Sum-rule bounds on the polarizability of HAlNH

HAlNH is linear, in the order H–Al–N–H′ along z. It has Al–H = 1.56 Å, Al–N = 1.62 Å and N–H′ = 1.00 Å. Ĥ is the Coulomb Hamiltonian of 8 electrons (14 more are frozen) in 8 orbitals: 6σ² 7σ² 2π⁴ of Hartree–Fock (RHF) in aug-cc-pVDZ, and the 4 virtual combinations spanning their coupled response to an electric field along x. Its rounded integrals define a finite-basis problem, not the continuum one. Energies are in Eh, with totals counted from E(RHF) = −297.469 Eh. The Fock levels are 6σ −0.606 (47% on N), 7σ −0.524 (49% on H), 2π −0.338 (82% on N), v₁ 0.089, v₂ 0.109, v₃ 0.228 and v₄ 0.352. Percentages are uncertified weights of orbitals on atoms and, below, of vectors in excitations i → a of the RHF determinant (only the largest are listed).

ψ is the lowest of 480 ¹A₁ states (in C₂v). An excited state n, at ω above it, has strength s = |⟨n|X|ψ⟩|², where X sums the electrons' coordinates. Bound α_xx = 2Σs/ω in atomic units, from the sums m_k = Σsωᵏ, which are expectation values in ψ, and a sharp floor under ω. Bounds are rounded outwards. Widths are taken from the printed bounds; other table entries, intermediate steps and diagnostics use unrounded values.

X takes ψ into 444 excited ¹B₁ states, as 41% 2π → v₂, 18% 2π → v₃ and 16% 7σ → v₁. The lowest (93% 2π → v₂) has ω ≥ Δ = 0.214. Both ψ and Δ come from an untimed diagonalization, and are then verified. The sums are m₀ = 6.21423, m₁ = 2.40955, m₂ = 1.08264 and m₃ = 0.559141. Putting every ω at Δ gives Unsöld's α_xx ≤ 2m₀/Δ = 12.428/0.214 ≈ 58.1. The mean is a₁ = m₁/m₀ = 0.38775, so by convexity α_xx ≥ 12.428/0.38775 ≈ 32.0. With the variance b₁² = m₂/m₀ − a₁² ≈ 0.02387, the worst case is a 2×2 matrix with elements a₁, b₁ and a* that has one level at Δ. That needs a* = 0.214 + 0.02387/(0.38775 − 0.214) ≈ 0.3514, so α_xx ≤ 12.428/(0.38775 − 0.02387/0.3514) ≈ 38.9. From m₃ the true element is a₂ ≈ 0.5516, and 12.428/(0.38775 − 0.02387/0.5516) ≈ 36.0 is a lower bound again. In general the sums through m_2k fix k Lanczos steps, and α_xx = 2m₀/(a₁ − b₁²/(a₂ − b₂²/…)). As the derivatives of 1/ω alternate in sign, this is too low when cut off after a_k (Gauss), and too high when closed by the a* that puts a pole at Δ (Radau):
k | a_k | b_k | a* | α_xx ≥ | ≤ | width/middle
1 | 0.3877 | 0.1545 | 0.3514 | 32.0 | 38.9 | 19%
2 | 0.5516 | 0.2810 | 0.6084 | 36.0 | 37.6 | 4.3%
3 | 0.9745 | 0.5448 | 1.025 | 36.87 | 37.32 | 1.2%
4 | 1.498 | 0.7458 | 1.389 | 37.13 | 37.28 | 0.40%
5 | 1.988 | 0.9471 | 1.712 | 37.218 | 37.264 | 0.12%
6 | 2.465 | 1.049 | 1.676 | 37.245 | 37.261 | 0.043%
7 | 2.851 | 1.337 | 1.734 | 37.2524 | 37.2584 | 0.016%

The 7 steps take 0.7 ms. At k = 2, Gauss puts the rounded strengths 4.563 at 0.295 and 1.651 at 0.645, and Radau 2.138 at 0.214, 3.795 at 0.449 and 0.282 at 0.885. The uncertified spectrum's main lines are 1.84 at 0.214 (93% 2π → v₂), 1.62 at 0.372 (85% 7σ → v₁) and 1.25 at 0.454 (80% 6σ → v₁). Radau's pole at Δ gives 53% of its bound, and the real level 46% of α_xx. The upper side has 19% of the unrounded slack. The oscillator strengths sum to 2m₁ = 4.82, against 8 active electrons.

For comparison, coupled Hartree–Fock with all electrons and all of aug-cc-pVDZ gives α_xx = 34.9 (uncertified). At a frequency ν < 0.214, 2/ω becomes 1/(ω − ν) + 1/(ω + ν). At k = 7, the ν² coefficient of α_xx lies in [491.0, 492.9], and α_xx(ν) in:
ν | k = 1 | k = 2 | k = 7
0.064 | [32.9, 41.6] | [37.6, 39.9] | [39.424, 39.441]
0.13 | [36.1, 54.8] | [43.7, 50.8] | [49.37, 49.53]
0.19 | [42.1, 136.4] | [58.5, 115.7] | [101.1, 106.5]

Changing Al–N from 1.62 Å, with new orbitals:
Al–N | Δ | m₀ | a₁ | b₁ | α_xx at k = 1 | at k = 7
1.40 Å | 0.266 | 5.922 | 0.4286 | 0.146 | [27.6, 31.7] | [30.5038, 30.5064]
1.90 Å | 0.145 | 6.448 | 0.3349 | 0.167 | [38.5, 54.0] | [51.218, 51.249]

So α_xx rises at each step from 1.40 Å to 1.90 Å.